Covering a molecule with small reduced density matrices: 8 electrons in 7 orbitals of dimethyl peroxide with its O3–C4 bond stretched to 3.10 Å

Dimethyl peroxide (C₂H₆O₂, SMILES COOC, with its heavy atoms numbered from the left), with its O3–C4 bond stretched from 1.40 to 3.10 Å. Bond lengths in Å: O2–O3 1.42; C4–H9 1.09. We keep 8 electrons in 7 localized RHF/6-31G orbitals, and freeze the other 26. Filled in the mean field: 1 = s(O3), 2 = σ(O2–O3), 3 = σ(C4–H9), 4 = σ(O3–C4). Empty: 5 = σ*(O3–C4), 6 = σ*(O2–O3), 7 = σ*(C4–H9).

H = Σ h_pq E_pq + ½ Σ (pq|rs)(E_pq E_rs − δ_qr E_ps), where E_pq = a_p†a_q + b_p†b_q, and a and b annihilate up and down electrons. Our bounds are for this finite model, defined by these rounded integrals, with h_pq = h_qp, (pq|rs) = (qp|rs) = (rs|pq) and all others zero. Repulsion integrals under 10 were replaced by their mean field. All energies are in millihartree.
h11 = −4257, h22 = −3694, h33 = −2529, h44 = −3299, h55 = −2565, h66 = −3107, h77 = −1629, h12 = −352, h13 = −2, h14 = −94, h15 = −36, h16 = 76, h23 = −1, h24 = −63, h25 = 20, h26 = 542, h34 = −15, h35 = 24, h37 = −91, h45 = −620, h47 = 49, h56 = −12, h57 = 136, h67 = 3
(11|11) = 827, (11|22) = 525, (11|33) = 156, (11|44) = 594, (11|55) = 333, (11|66) = 602, (11|77) = 153, (22|22) = 729, (22|33) = 144, (22|44) = 441, (22|55) = 277, (22|66) = 693, (22|77) = 142, (33|33) = 694, (33|44) = 232, (33|55) = 406, (33|66) = 146, (33|77) = 636, (44|44) = 529, (44|55) = 371, (44|66) = 479, (44|77) = 225, (55|55) = 465, (55|66) = 293, (55|77) = 389, (66|66) = 714, (66|77) = 144, (77|77) = 636
(12|12) = 44, (14|14) = 103, (15|15) = 37, (16|16) = 80, (24|24) = 20, (26|26) = 224, (35|35) = 32, (37|37) = 158, (45|45) = 163, (46|46) = 20, (57|57) = 22
(11|14) = −19, (11|15) = −10, (11|16) = 48, (11|25) = −14, (11|26) = −193, (11|37) = 13, (11|45) = 234, (11|47) = −22, (11|56) = 12, (11|57) = −16, (22|12) = 50, (22|16) = −81, (22|24) = 15, (22|25) = −15, (22|26) = 33, (22|45) = 152, (22|47) = −14, (22|57) = −13, (33|14) = 11, (33|15) = 11, (33|25) = 11, (33|45) = −125, (33|47) = 25, (44|12) = 21, (44|14) = 21, (44|15) = 12, (44|24) = 11, (44|26) = −130, (44|34) = 10, (44|35) = −12, (44|37) = 32, (44|45) = 142, (44|47) = −14, (44|57) = −13, (55|14) = 15, (55|15) = 12, (55|26) = −48, (55|35) = −10, (55|37) = 92, (55|45) = −54, (66|12) = 34, (66|16) = −57, (66|24) = 14, (66|25) = −14, (66|26) = −18, (66|37) = 10, (66|45) = 175, (66|47) = −16, (66|57) = −14, (77|14) = 11, (77|15) = 10, (77|25) = 10, (77|37) = −27, (77|45) = −117, (77|47) = 23
(12|16) = −55, (12|26) = −24, (12|45) = 13, (14|15) = 61, (14|24) = 19, (14|25) = 10, (14|46) = −14, (14|56) = −10, (15|24) = 11, (16|26) = −15, (24|46) = −18, (24|56) = −12, (25|46) = −10, (26|45) = −70, (34|35) = −16, (34|37) = 12, (34|57) = −11, (35|57) = 22, (37|45) = −37, (45|47) = −13, (46|56) = 12

We want to raise a lower bound on the energy E of the lowest singlet by treating small clusters of orbitals exactly. Which clusters should they be, and how much does it matter that they agree where they overlap? The variational 2-RDM (two-electron reduced density matrix) lower bound, or bootstrap, is a semidefinite program. Its unknowns are the one- and two-body moments (expectation values), and it minimizes ⟨H⟩ under conditions that the true state meets. The moments that it finds, the minimizer, need not be those of any state. They can be taken real, and averaged over spin rotations. We start with the sum rules ⟨N⟩ = 8, ⟨E_pq N⟩ = 8⟨E_pq⟩ and ⟨S²⟩ = 0, and with ⟨O†O⟩ ≥ 0 for every O that removes two electrons (the P condition), adds two (Q) or moves one (G). At each step we try several further conditions, and keep the cheapest that gains at least half as much as the best.

For orbital 1, say, α1 = a1†a1, β1 = b1†b1, α1′ = 1 − α1, n1 = E11, m1 = 2 − n1, S1 is its spin, and z1, s1 and d1 project on zero, single and double occupation. A configuration lists the number of electrons in each orbital. The upper bound comes from a truncated configuration-interaction (CI) trial state, here multireference CISD (up to two electrons moved from 2222000, 2220200 or 2221100), at −16892.228. Its main configurations, with their weights rounded down, are 2222000 67.8%, 2220200 15.6%, 2221100 10.8%, 2022020 1.4%, 2121110 0.81%, 2202002 0.52%. We build several such states with the help of full CI, which is affordable here, and pick one with a small error. Full CI also guides the search, by showing how much is left to gain. Numbers are computed in floating point unless they are called proved. Proved bounds are rounded outwards. Unproved energies and gains can be off by 1 in their last digit, as we round them so that they add up. Working uses the printed numbers, an expectation value given without working uses the unrounded moments, and a 0 may be a small number rounded.

Step 1. P, Q and G give −16903.559, which leaves a gap of 11.331. We show a few of the moments, rounded, in units of 10⁻⁴. We mostly pick ones that differ a lot from the trial state's, or that a test below depends on.
moment | meaning | trial state | minimizer
m3m4 | holes in σ(C4–H9) times holes in σ(O3–C4) | 112 | 450
m3n5 | holes in σ(C4–H9) times electrons in σ*(O3–C4) | 121 | 490
m3n7 | holes in σ(C4–H9) times electrons in σ*(C4–H9) | 337 | 489
m4n6 | holes in σ(O3–C4) times electrons in σ*(O2–O3) | 358 | 866
n5n6 | electrons in σ*(O3–C4) times electrons in σ*(O2–O3) | 353 | 839
E62² | a pair from σ(O2–O3) to σ*(O2–O3) | −2804 | −3065
E73² | a pair from σ(C4–H9) to σ*(C4–H9) | −1671 | −1980
Against the trial state, the minimizer changes the terms of H that move no electrons by +2.75. Among the others, it saves most on moving a pair from σ(O2–O3) to σ*(O2–O3) (−5.85), then a pair from σ(C4–H9) to σ*(C4–H9) (−4.88), then two electrons from σ(O2–O3) and σ(O3–C4) to σ*(O3–C4) and σ*(O2–O3) (−4.01).
With K = n5 + n6 + n7 electrons excited, ⟨K(K − 1)⟩/⟨K⟩ would be 1 for double excitations alone. It is 0.91 in the trial state and 1.18 in the minimizer, whose excitations come in larger bunches.

Erdahl's T1 condition is ⟨O†O + OO†⟩ ≥ 0 for any sum O of products of three annihilators. The three-body terms cancel. T2 is like T1, but for products of a creator followed by two annihilators. The negative eigenvalues of the whole T1 matrix, over spin orbitals, add up to −2701 in those units, with most weight on products of the orbitals 246 (24%), 357 (22%), 237 (6%) and 456 (5%). Those of T2 add up to −10625, led by 5†26 (8%), 4†37 (7%), 5†46 (4%) and 2†24 (3%).

To find the numbered tests, we scan thousands of simple inequalities at the minimizer, and pick a few that it breaks, favouring short ones with a large estimated gain.

(1) This tests the amplitude for moving an electron from σ(O3–C4) to σ*(C4–H9) with the T2 operators u = b4†a3a7 and v = b4†a3a4, writing (u,v) for ⟨u†v + vu†⟩.
(u,u) = ⟨α3β4′α7 + α3′β4α7′⟩ = ⟨α3′ − α3′β4′ − α3′α7 + β4′α7⟩ = 149 − 130 − 130 + 60 = −51, which is already impossible
(v,v) = ⟨α3α4β4′ + α3′α4′β4⟩ = ⟨β4′ + α3′α4′ − α3′β4′ − α4′β4′⟩ = 2251 + 95 − 130 − 1693 = 523
(u,v) = ⟨−a7†a4α3′ + a7†a4β4′⟩ = −(−5) + (−113) = −108
For O = 5u + v, (O,O) = 25(−51) + 523 + 10(−108) = −1832, which is impossible. The trial state gives 131.

(2) X = α5 + α7 − α3′ takes integer values, so X(X − 1) ≥ 0.
⟨½X(X − 1)⟩ = ⟨α3′ − α3′α5 − α3′α7 + α5α7⟩ = 149 − 117 − 130 + 31 = −67, which is impossible. The trial state gives 0.

We can ask that a few orbitals have a positive reduced density matrix, with only the electron numbers and spins that the other orbitals can complete. Its higher moments are new unknowns, shared with any other condition on those orbitals.
A condition's cost is its number of Lagrange multipliers: one for an equation or inequality, and r(r + 1)/2 for each spin block with r rows, which makes 3724 for P, Q and G. Its least eigenvalue is that of its matrix at the current minimizer, in the moments' units, with a row for each distinct product of operators. Its gain is the rise in the bound when we add it and solve again. A density matrix has a row for each allowed state. Higher moments are chosen to make the least eigenvalue as large as possible, even where kept conditions share them.
We rank the small sets of orbitals by an estimate of their gain, and try the leading ones and a few others. Once we have kept two sets of four orbitals, we rank only sets of three, and try a set of four only if a test points to it or it was a runner-up in the last step.
condition | cost | least eigenvalue | gain
density matrix of {1,5,6} | 105 | −0.59 | 0.043
density matrix of {2,5,6} | 105 | −8.5 | 2.046
density matrix of {3,4,7} | 105 | −6.7 | 2.365
density matrix of {3,5,7} | 105 | −5.1 | 2.730
density matrix of {4,5,6} | 105 | −8.7 | 0.524
density matrix of {2,4,5,6} | 902 | −3.5 | 3.945
density matrix of {3,4,5,7} | 902 | −2.5 | 3.979
We keep the density matrix of {3,5,7}, and the gap falls to 8.601.

T2′ extends T2 by letting each of its two squares add its own single annihilators, on any of the same orbitals, to O. Braces limit O to some orbitals. Doublet or quartet limits O to that spin. Occupation probabilities are only the diagonal of a density matrix: each pattern of up and down electrons on the orbitals gets a nonnegative probability. Three-positivity is ⟨O†O⟩ ≥ 0 for every O with terms of degree one and three, with the three-body moments as new unknowns.
How much of that density matrix was needed? Each of these follows from it, and is tried in its place.
condition | cost | least eigenvalue | gain | part of its gain
occupation probabilities of {3,5,7} | 36 | −4.2 | 1.133 | 42%
T1 on {3,5,7} | 37 | −73 | 1.706 | 62%
quartet T2 on {3,5,7} | 45 | −18 | 0.528 | 19%
density matrices of {3,5}, {3,7} and {5,7} | 45 | −1.0 | 0.003 | under 1%
T2′ on {3,5,7} | 606 | −30 | 0.833 | 31%
T1 on {3,5,7} plus T2′ on {3,5,7} | 643 | – | 2.308 | 85%
three-positivity on {3,5,7} | 1094 | −47 | 2.697 | 99%

Step 2.
moment | meaning | trial state | minimizer
d6 | σ*(O2–O3) doubly occupied | 242 | 310
m4n6 | holes in σ(O3–C4) times electrons in σ*(O2–O3) | 358 | 681
n5n6 | electrons in σ*(O3–C4) times electrons in σ*(O2–O3) | 353 | 708
S4·S6 | spin correlation of σ(O3–C4) and σ*(O2–O3) | 18 | 65
E62² | a pair from σ(O2–O3) to σ*(O2–O3) | −2804 | −3066
⟨K(K − 1)⟩/⟨K⟩ is 1.08, against 0.91 in the trial state.

(3) The spin of σ(O3–C4) can couple to σ*(O2–O3) only while that holds one electron, and S4·S6 is −¾ in a singlet and ¼ in a triplet. So S4·S6 ≤ ¼ s6.
⟨¼ s6 − S4·S6⟩ = ¼(122) − 65 = −34.5, which is impossible. The trial state gives 15.6.

(4) The spin of σ*(O2–O3) can't pair fully with σ(O2–O3) and σ*(O3–C4) at once. They have spin j ≤ 1, and its product with a spin ½ is at least −(j + 1)/2. So S6·(S2 + S5) ≥ −s6.
⟨s6 + S2·S6 + S5·S6⟩ = 122 + (−56) + (−111) = −45, which is impossible. The trial state gives 17.2.

An independent density matrix keeps its higher moments to itself, which matters only if it has two or more orbitals in common with another.
condition | cost | least eigenvalue | gain if independent | gain
density matrix of {4,6} | 15 | −18 | – | 0.202
density matrix of {1,3,6} | 105 | 0.26 | – | 0.000
density matrix of {2,4,6} | 105 | −6.9 | – | 1.856
density matrix of {2,5,6} | 105 | −6.4 | – | 1.424
density matrix of {3,4,7} | 105 | −1.9 | 0.310 | 0.319
density matrix of {4,5,6} | 105 | −12 | – | 0.721
density matrix of {1,2,5,6} | 902 | −2.1 | – | 2.813
density matrix of {2,4,5,6} | 902 | −3.9 | – | 3.510
We keep the density matrix of {2,4,6}, and the gap falls to 6.745.

Step 3.
moment | meaning | trial state | minimizer
d6 | σ*(O2–O3) doubly occupied | 242 | 283
m4n6 | holes in σ(O3–C4) times electrons in σ*(O2–O3) | 358 | 634
n5n6 | electrons in σ*(O3–C4) times electrons in σ*(O2–O3) | 353 | 662
E62E54 | electrons from σ(O2–O3) to σ*(O2–O3) and from σ(O3–C4) to σ*(O3–C4) | 895 | 1194
E64E56 | electrons from σ(O3–C4) to σ*(O2–O3) and from σ*(O2–O3) to σ*(O3–C4) | −16 | −215
⟨K(K − 1)⟩/⟨K⟩ is 1.07, against 0.91 in the trial state.

The negative eigenvalues of T1 add up to −1788, led by 246 (13%), 256 (9%), 357 (9%) and 237 (8%). Those of T2 add up to −7670, led by 5†26 (5%), 6†46 (4%), 6†56 (4%) and 4†26 (4%).

(5) This tests the amplitude for moving an electron from σ(O3–C4) to σ*(O3–C4) with the T2 operators u = b6†a5a6, v = b2†a2a5 and w = b6†a4a6.
(u,u) = ⟨α5α6β6′ + α5′α6′β6⟩ = ⟨β6 + α5α6 − α5β6 − α6β6⟩ = 363 + 135 − 196 − 283 = 19
(v,v) = ⟨α2β2′α5 + α2′β2α5′⟩ = ⟨α2′ − α2′β2′ − α2′α5 + β2′α5⟩ = 328 − 252 − 141 + 144 = 79
(w,w) = ⟨α4α6β6′ + α4′α6′β6⟩ = ⟨α6 − α4′α6 + α4′β6 − α6β6⟩ = 363 − 154 + 163 − 283 = 89
(u,v) = ⟨a2†b6†b2a6⟩ = 39
(u,w) = ⟨a5†a4α6 − a5†a4β6⟩ = 24 − (−60) = 84
(v,w) = 0
For O = 2u − v − w, (O,O) = 4(19) + 79 + 89 − 4(39) − 4(84) + 2(0) = −248, which is impossible. The trial state gives 35.

condition | cost | least eigenvalue | gain if independent | gain
density matrix of {2,4,5} | 105 | −6.0 | 0.222 | 0.228
density matrix of {2,5,6} | 105 | −2.8 | 0.094 | 0.099
density matrix of {3,4,5} | 105 | −2.6 | 0.220 | 0.270
density matrix of {3,6,7} | 105 | −0.44 | 0.006 | 0.006
density matrix of {4,5,6} | 105 | −7.5 | 0.232 | 0.277
density matrix of {2,4,5,6} | 902 | −3.0 | 1.654 | 1.654
density matrix of {3,4,5,7} | 902 | −1.5 | 1.301 | 1.301
The last addition has cut the gain of the density matrix of {2,5,6} from 1.424 to 0.099. We keep the density matrix of {2,4,5,6}, and the gap falls to 5.091.

Step 4.
moment | meaning | trial state | minimizer
z3 | σ(C4–H9) empty | 76 | 95
m3n6 | holes in σ(C4–H9) times electrons in σ*(O2–O3) | 1 | 96
n6n7 | electrons in σ*(O2–O3) times electrons in σ*(C4–H9) | 2 | 118
E53E34 | electrons from σ(C4–H9) to σ*(O3–C4) and from σ(O3–C4) to σ(C4–H9) | 1 | 54
E62E54 | electrons from σ(O2–O3) to σ*(O2–O3) and from σ(O3–C4) to σ*(O3–C4) | 895 | 1092
Against the trial state, the minimizer changes the terms of H that move no electrons by +10.54. Among the others, it saves most on moving two electrons from σ(O2–O3) and σ(O3–C4) to σ*(O3–C4) and σ*(O2–O3) (−2.76), then a pair from σ(O2–O3) to σ*(O2–O3) (−2.49), then a pair from σ(C4–H9) to σ*(C4–H9) (−2.42).

(6) This tests the amplitude for moving an electron from σ(O3–C4) to σ*(O3–C4) with the T2 operators u = b3†a3a4, v = b3†a3a5 and w = b7†a3a5.
(u,u) = ⟨α3β3′α4 + α3′β3α4′⟩ = ⟨β3′ − α3′β3′ + α3′α4′ − β3′α4′⟩ = 122 − 95 + 31 − 50 = 8
(v,v) = ⟨α3β3′α5 + α3′β3α5′⟩ = ⟨α3′ − α3′β3′ − α3′α5 + β3′α5⟩ = 122 − 95 − 51 + 53 = 29
(w,w) = ⟨α3α5β7′ + α3′α5′β7⟩ = ⟨α5 − α3′α5 + α3′β7 − α5β7⟩ = 2304 − 51 + 89 − 70 = 2272
(u,v) = ⟨−a5†a4α3′ + a5†a4β3′⟩ = −3 + (−21) = −24
(u,w) = ⟨−a4†b7†b3a5⟩ = 51
(v,w) = ⟨b7†b3α3′ − b7†b3α5⟩ = 33 − (−162) = 195
For O = 10u + 9v − w, (O,O) = 100(8) + 81(29) + 2272 + 180(−24) − 20(51) − 18(195) = −3429, which is impossible. The trial state gives 974.

condition | cost | least eigenvalue | gain if independent | gain
density matrix of {1,2,4} | 105 | −0.19 | 0.056 | 0.059
density matrix of {1,3,7} | 105 | 0.06 | 0.000 | 0.000
density matrix of {3,4,5} | 105 | −2.3 | 0.135 | 0.214
density matrix of {4,5,7} | 105 | −2.8 | 0.077 | 0.213
density matrix of {1,2,4,6} | 902 | −0.35 | 0.936 | 1.115
density matrix of {3,4,5,7} | 902 | −1.2 | 1.063 | 1.235
We keep the density matrix of {3,4,5,7}, and the gap falls to 3.856.

Step 5.
moment | meaning | trial state | minimizer
m3n6 | holes in σ(C4–H9) times electrons in σ*(O2–O3) | 1 | 117
m3n7 | holes in σ(C4–H9) times electrons in σ*(C4–H9) | 337 | 384
n6n7 | electrons in σ*(O2–O3) times electrons in σ*(C4–H9) | 2 | 150
E62² | a pair from σ(O2–O3) to σ*(O2–O3) | −2804 | −2922
E73² | a pair from σ(C4–H9) to σ*(C4–H9) | −1671 | −1791

The negative eigenvalues of T1 add up to −693, led by 237 (12%), 456 (12%), 357 (10%) and 246 (7%). Those of T2 add up to −3327, led by 6†37 (3%), 2†45 (3%), 4†45 (3%) and 4†37 (2%).

(7) This tests the amplitude for moving an electron from σ*(O3–C4) to σ*(C4–H9) with the T2 operators u = a6†a3a7, v = a6†a3a5 and w = b6†b3a7.
(u,u) = ⟨α3α6′α7 + α3′α6α7′⟩ = ⟨α7 + α3′α6 − α3′α7 − α6α7⟩ = 140 + 33 − 107 − 41 = 25
(v,v) = ⟨α3α5α6′ + α3′α5′α6⟩ = ⟨α5 − α3′α5 + α3′α6 − α5α6⟩ = 2309 − 35 + 33 − 85 = 2222
(w,w) = ⟨β3β6′α7 + β3′β6α7′⟩ = ⟨α7 + β3′β6 − β3′α7 − β6α7⟩ = 140 + 33 − 85 − 34 = 54
(u,v) = ⟨a7†a5 − a7†a5α3′ − a7†a5α6⟩ = −260 − (−2) − 6 = −264
(u,w) = ⟨a3†b6†b3a6⟩ = 7
(v,w) = 0
For O = 9u + v − w, (O,O) = 81(25) + 2222 + 54 + 18(−264) − 18(7) − 2(0) = −577, which is impossible. The trial state gives 244.

condition | cost | least eigenvalue | gain if independent | gain
density matrix of {1,2,4} | 105 | −0.13 | 0.019 | 0.022
density matrix of {1,2,5} | 105 | −0.25 | 0.018 | 0.021
density matrix of {1,2,6} | 105 | −0.21 | 0.070 | 0.175
density matrix of {1,5,6} | 105 | 0.03 | 0.000 | 0.001
density matrix of {1,2,4,6} | 902 | −0.29 | 0.793 | 0.909
density matrix of {3,5,6,7} | 902 | −0.50 | 0.125 | 0.147
We keep the density matrix of {1,2,4,6}, and the gap falls to 2.947.

These five additions cost 2916. Leaving out each addition in turn would lose 0.000, 0.000, 1.272, 1.029 and 0.909. So the density matrix of {3,5,7}, for one, could now be dropped. For comparison, P, Q and G would leave 5.277 with the density matrices of all triples at a cost of 3675, or 3.822 with all of T1 at a cost of 6958, or 2.056 with all of T2′ at a cost of 74781.

For the conditions that we kept, the Lagrange multipliers write H as a constant plus terms with nonnegative expectation values (a sum-of-squares certificate, too long to print). Rounding them and the trial state, checking in exact arithmetic and rounding the result outwards proves −16895.177 ≤ E ≤ −16892.228.
Evaluating the certificate in the trial state shows where the remaining gap is, rounded so as to add up: 0.068 in P, 0.268 in Q, 0.828 in G, 0.107 in the density matrix of {3,5,7}, 0.002 in the density matrix of {2,4,6}, 0.556 in the density matrix of {2,4,5,6}, 0.682 in the density matrix of {3,4,5,7} and 0.436 in the density matrix of {1,2,4,6}. Full CI gives −16894.027, so 1.799 of the gap is the trial state's own error.